CO¹³⁺ at a bond length of 2, lowest π state: a moment bootstrap for the energy, and which identities to add

An electron moves around two fixed nuclei on the z axis: A, of charge 8, at z = −1, and B, of charge 6, at z = 1. Its distances are a from A and b from B. E is the lowest level with angular momentum 1 about the z axis. In atomic units, without the constant Coulomb energy between A and B,
  H = −∇²/2 + V, with V = −8/a − 6/b.
A large variational calculation gives E ≈ −10.97214 (computed), and the continuum for this symmetry starts at 0. The task is to prove a lower bound without a basis set.

Use the prolate spheroidal coordinates λ = (a + b)/2 and μ = (a − b)/2, and let p = λ² − μ², so that λ ≥ 1, −1 ≤ μ ≤ 1 and V = 2μ/p − 14λ/p. The lowest state is unique and has no nodes beyond those that its symmetry forces, so it is χ times a function of λ and μ, where χ = x + iy. As ∇²χ = 0, ∇²(χf) = χΔf, where Δf = ∇²f + 2∇χ·∇f/χ. Then
  |∇λ|² = (λ² − 1)/p, |∇μ|² = (1 − μ²)/p, ∇λ·∇μ = 0, Δλ = 4λ/p, Δμ = −4μ/p.

Let ψ be the lowest state, ⟨X⟩ the mean of X with weight |ψ|², and g = ∇ ln(ψ/χ). For any function f, ⟨f(H − E)⟩ = 0, which after integrating by parts reads
  ⟨f|g|²/2 + f(V − E) − Δf/4⟩ = 0.
For any vector field Y, integrating by parts gives
  ⟨Y·g + div Y/2⟩ = 0,
where div includes the weight |χ|², so that div(h∇v) = ∇h·∇v + hΔv. Here Y and ∇f must stay bounded near the charges, have no jumps, and grow at most like a power, so that no boundary term is left. The bootstrap keeps a few of these identities, forgets that they come from a wave function, and allows any probability distribution of the configuration and of g that satisfies them. The bound is the lowest energy of any allowed distribution. An identity that this distribution already satisfies can't improve it alone. One that it violates may not either, if other distributions tie with it. To prove a bound, add the identities with multipliers, so that f and Y become sums. Completing the square in g gives
  ⟨f(V − E) − Δf/4 + div Y/2 − |Y|²/(2f)⟩ ≤ 0, provided that f ≥ 0.
So if the function in these brackets is nowhere negative with E₀ in place of E, then (E − E₀)⟨f⟩ ≥ 0, and E ≥ E₀. “Proved” means that this was verified rigorously for all configurations by Bernstein subdivision. Proved bounds are rounded down, and the gaps and their percentages come from the bounds and E as printed. Limits are for ε → 0⁺, and a vanishing probability can still add to a mean that is large there. The distributions are rounded, so they meet even the kept identities only to within about 3% of their terms.

Each round scans a list of 29 simple identities for single additions, taking each f with its matching Y. It also looks for groups, by adding all the identities up to some degree and, if they gain, dropping the least useful in turn. It sets aside additions that gain too little, are numerically doubtful, or would bring more than 6 new identities or 17 in all. Of the rest it keeps the one with the largest estimate of ln(old gap/new gap)/(n + 1), even if another has a better bound. Here n is the number of identities added, and the gap is to the computed E. Any other additions shown are picked afterwards, and only if their bounds are worse and don't nearly tie. The tests on the distributions also come afterwards, and play no part in the choice.

Start with (1) and (2):
  (1) f = 1: ⟨|g|²⟩/2 + 2⟨μ/p⟩ − 14⟨λ/p⟩ − E = 0.
  (2) Y = ∇λ: ⟨∇λ·g⟩ + 2⟨λ/p⟩ = 0.
With f = 1 and Y = 8∇λ, E ≥ −32 is proved, which leaves a gap of 21 to the computed E.
The allowed distribution with the lowest energy is about this one (computed), which no wave function has:
  probability 1 at λ = 1/ε + 1, μ = 0 (far away, in the midplane), with g = −8∇λ
  probability 8ε at λ = 1, μ = ε − 1 (at A), with g = −8∇λ

Round 1. Some of the candidate identities, tested on this distribution with E = −32:
  (3) Y = μ∇μ: ⟨μ∇μ·g⟩ + ⟨1/p⟩/2 − 5⟨μ²/p⟩/2 = 0.
    Here the left side is 0 + 2.0 − 10.0 ≈ −8.0.
  (4) f = μ: ⟨μ|g|²⟩/2 + ⟨μ/p⟩ − 14⟨λμ/p⟩ + 2⟨μ²/p⟩ − E⟨μ⟩ = 0.
    Here the left side is 0 − 4.0 + 56.0 + 8.0 + 0 ≈ 60.0.
  (5) Y = μ∇λ: ⟨μ∇λ·g⟩ + 2⟨λμ/p⟩ = 0.
    Here the left side is 0 − 8.00 ≈ −8.00.
  (6) Y = λ∇μ: ⟨λ∇μ·g⟩ − 2⟨λμ/p⟩ = 0.
    Here the left side is 0 + 8.00 ≈ 8.00.
Adding identities to those kept so far would give (computed):
  (3): E ≥ −11.9
  (4) and (5): E ≥ −30.3
  (6): E ≥ −25.4
  (5): no gain (meaning under about 1% of what is left to gain)
Keep (3). With f = 1 and Y = 4.4∇λ − 4.4μ∇μ, E ≥ −11.88 is proved, which leaves a gap of 0.91.
The allowed distribution with the lowest energy is about this one (computed), which no wave function has:
  probability 1 at λ = 1.251, μ = −0.78 (0.47 from A), with g = −4.4∇λ − 3.43∇μ

Round 2. Some of the candidate identities, tested on this distribution with E = −11.88:
  (6) as above.
    Here the left side is −1.76 + 2.04 ≈ 0.28.
  (7) Y = ∇μ: ⟨∇μ·g⟩ − 2⟨μ/p⟩ = 0.
    Here the left side is −1.40 + 1.63 ≈ 0.23.
  (4) as above.
    Here the left side is −6.3 − 0.8 + 14.3 + 1.3 − 9.3 ≈ −0.8.
  (5) as above.
    Here the left side is 2.03 − 2.04 ≈ −0.01.
Adding identities to those kept so far would give (computed):
  (6): E ≥ −11.57
  (4), (5) and (7): E ≥ −11.16
  (7): E ≥ −11.54
Keep (4), (5) and (7). Leaving one of them out would give, for example (computed):
  (4) and (7) alone: E ≥ −11.54
  (5) and (7) alone: E ≥ −11.54
With f = 1 − 0.66μ and Y = (4.24 − 2.8μ)∇λ + (2.1 − 4.1μ)∇μ, E ≥ −11.159 is proved, which leaves a gap of 0.19.
The allowed distribution with the lowest energy is about this one (computed), which no wave function has:
  probability 0.79 at λ = 1.264, μ = −0.78 (0.48 from A), with g = −4.24∇λ − 3.5∇μ
  probability 0.21 at λ = 1.264, μ = 0.75 (0.51 from B), with g = −4.24∇λ + 1.93∇μ

Round 3. Some of the candidate identities, tested on this distribution with E = −11.159:
  (8) Y = μ²∇μ: ⟨μ²∇μ·g⟩ + ⟨μ/p⟩ − 3⟨μ³/p⟩ = 0.
    Here the left side is −0.570 − 0.471 + 0.880 ≈ −0.161.
  (9) f = λ²: ⟨λ²|g|²⟩/2 + ⟨1/p⟩/2 − 5⟨λ²/p⟩/2 − 14⟨λ³/p⟩ + 2⟨λ²μ/p⟩ − E⟨λ²⟩ = 0.
    Here the left side is 11.9 + 0.5 − 4.0 − 28.3 − 1.5 + 17.8 ≈ −3.6.
  (10) Y = λ²∇λ: ⟨λ²∇λ·g⟩ + 3⟨λ³/p⟩ − ⟨λ/p⟩ = 0.
    Here the left side is −4.05 + 6.07 − 1.27 ≈ 0.75.
  (11) f = μ²: ⟨μ²|g|²⟩/2 − ⟨1/p⟩/2 + 5⟨μ²/p⟩/2 − 14⟨λμ²/p⟩ + 2⟨μ³/p⟩ − E⟨μ²⟩ = 0.
    Here the left side is 4.5 − 0.5 + 1.5 − 10.6 − 0.6 + 6.7 ≈ 1.0.
  (12) Y = μ²∇λ: ⟨μ²∇λ·g⟩ + 2⟨λμ²/p⟩ = 0.
    Here the left side is −1.52 + 1.52 ≈ 0.00.
  (13) f = λμ: ⟨λμ|g|²⟩/2 + 2⟨λμ²/p⟩ − 14⟨λ²μ/p⟩ − E⟨λμ⟩ = 0.
    Here the left side is −4.9 + 1.5 + 10.5 − 6.5 ≈ 0.6.
  (14) Y = λμ∇λ: ⟨λμ∇λ·g⟩ + 5⟨λ²μ/p⟩/2 − ⟨μ/p⟩/2 = 0.
    Here the left side is 1.51 − 1.88 + 0.24 ≈ −0.13.
  (6) as above.
    Here the left side is −1.17 + 1.19 ≈ 0.02.
Adding identities to those kept so far would give (computed):
  (8): E ≥ −11.074
  (9) and (10): no gain
  (11) and (12): E ≥ −11.077
  (13) and (14): no gain
  (6): no gain
Keep (8). With f = 1 − 0.48μ and Y = (4.22 − 2μ)∇λ + (2.38 − 3.8μ − 0.7μ²)∇μ, E ≥ −11.078 is proved, which leaves a gap of 0.11.
The allowed distribution with the lowest energy is about this one (computed), which no wave function has:
  probability 0.818 at λ = 1.266, μ = −0.67 (0.60 from A), with g = −4.21∇λ − 3.49∇μ
  probability 0.13 at λ = 1.26, μ = −1 (on the axis, 0.26 from A), with g = −4.2∇λ − 3.7∇μ
  probability 0.052 at λ = 1.263, μ = 0.74 (0.52 from B), with g = −4.25∇λ + 1.3∇μ

Round 4. Some of the candidate identities, tested on this distribution with E = −11.078:
  (6) as above.
    Here the left side is −1.69 + 1.67 ≈ −0.02.
  (15) f = λ: ⟨λ|g|²⟩/2 − ⟨λ/p⟩ − 14⟨λ²/p⟩ + 2⟨λμ/p⟩ − E⟨λ⟩ = 0.
    Here the left side is 9.6 − 1.2 − 21.9 − 1.7 + 14.0 ≈ −1.2.
  (16) Y = λ∇λ: ⟨λ∇λ·g⟩ + 5⟨λ²/p⟩/2 − ⟨1/p⟩/2 = 0.
    Here the left side is −3.12 + 3.92 − 0.49 ≈ 0.31.
  (12) as above.
    Here the left side is −1.42 + 1.43 ≈ 0.01.
  (14) as above.
    Here the left side is 2.10 − 2.63 + 0.33 ≈ −0.20.
  (9) as above.
    Here the left side is 12.2 + 0.5 − 3.9 − 27.7 − 2.1 + 17.7 ≈ −3.3.
  (10) as above.
    Here the left side is −3.95 + 5.94 − 1.24 ≈ 0.75.
Adding identities to those kept so far would give (computed):
  (6): no gain
  (15) and (16): E ≥ −11.071
  (9), (12), (14) and (16): E ≥ −11.009
  (12): no gain
  (9) and (10): no gain
Keep (9), (12), (14) and (16). Leaving one of them out would give, for example (computed):
  (9), (14) and (16) alone: E ≥ −11.023
  (9), (12) and (16) alone: E ≥ −11.018
With f = 1 − 0.517μ + 0.03λ² and Y = (3.826 + 0.57λ − 2μ − 0.14λμ − 0.15μ²)∇λ + (2.467 − 4.001μ − 0.7μ²)∇μ, E ≥ −11.01 is proved, which leaves a gap of 0.038.
The allowed distribution with the lowest energy is about this one (computed), which no wave function has:
  probability 0.542 at λ = 1.163, μ = −0.67 (0.49 from A), with g = −4.23∇λ − 3.48∇μ
  probability 0.26 at λ = 1.652, μ = −0.65 (1.0 from A), with g = −4.34∇λ − 3.37∇μ
  probability 0.11 at λ = 1.23, μ = −1 (on the axis, 0.23 from A), with g = −4.19∇λ − 3.69∇μ
  probability 0.046 at λ = 1.321, μ = 0.74 (0.58 from B), with g = −4.3∇λ + 1.31∇μ
  probability 0.037 at λ = 1.75, μ = −1 (on the axis, 0.75 from A), with g = −4.3∇λ − 3.59∇μ
  probability 0.005 at λ = 1, μ = 0.75 (between A and B, 0.25 from B), with g = −4.21∇λ + 1.44∇μ

Round 5. Some of the candidate identities, tested on this distribution with E = −11.01:
  (17) f = μ³: ⟨μ³|g|²⟩/2 − 3⟨μ/p⟩/2 + 9⟨μ³/p⟩/2 − 14⟨λμ³/p⟩ + 2⟨μ⁴/p⟩ − E⟨μ³⟩ = 0.
    Here the left side is −2.97 + 1.01 − 1.91 + 7.43 + 0.78 − 3.97 ≈ 0.37.
  (18) Y = μ³∇λ: ⟨μ³∇λ·g⟩ + 2⟨λμ³/p⟩ = 0.
    Here the left side is 1.07 − 1.06 ≈ 0.01.
  (15) as above.
    Here the left side is 10.3 − 1.2 − 22.1 − 1.7 + 14.6 ≈ −0.1.
  (11) as above.
    Here the left side is 4.1 − 0.5 + 1.4 − 10.1 − 0.8 + 5.8 ≈ −0.1.
  (6) as above.
    Here the left side is −1.66 + 1.67 ≈ 0.01.
Adding identities to those kept so far would give (computed):
  (17) and (18): E ≥ −10.981
  (15): no gain
  (11): E ≥ −11.008
  (6): no gain
Keep (17) and (18). Leaving one of them out would give, for example (computed):
  (17) alone: E ≥ −11.003
  (18) alone: no gain
With f = 1 − 0.322μ + 0.025λ² + 0.136μ³ and Y = (3.8145 + 0.52λ − 1.3μ − 0.06λμ − 0.11μ² + 0.6μ³)∇λ + (2.706 − 3.4372μ − 1.36μ²)∇μ, E ≥ −10.9813 is proved, which leaves a gap of 0.0092.
One more round was tried, but did not end in a better proved bound.

With 13 identities, the gap is 0.044% of the first one, and 0.083% of the binding energy.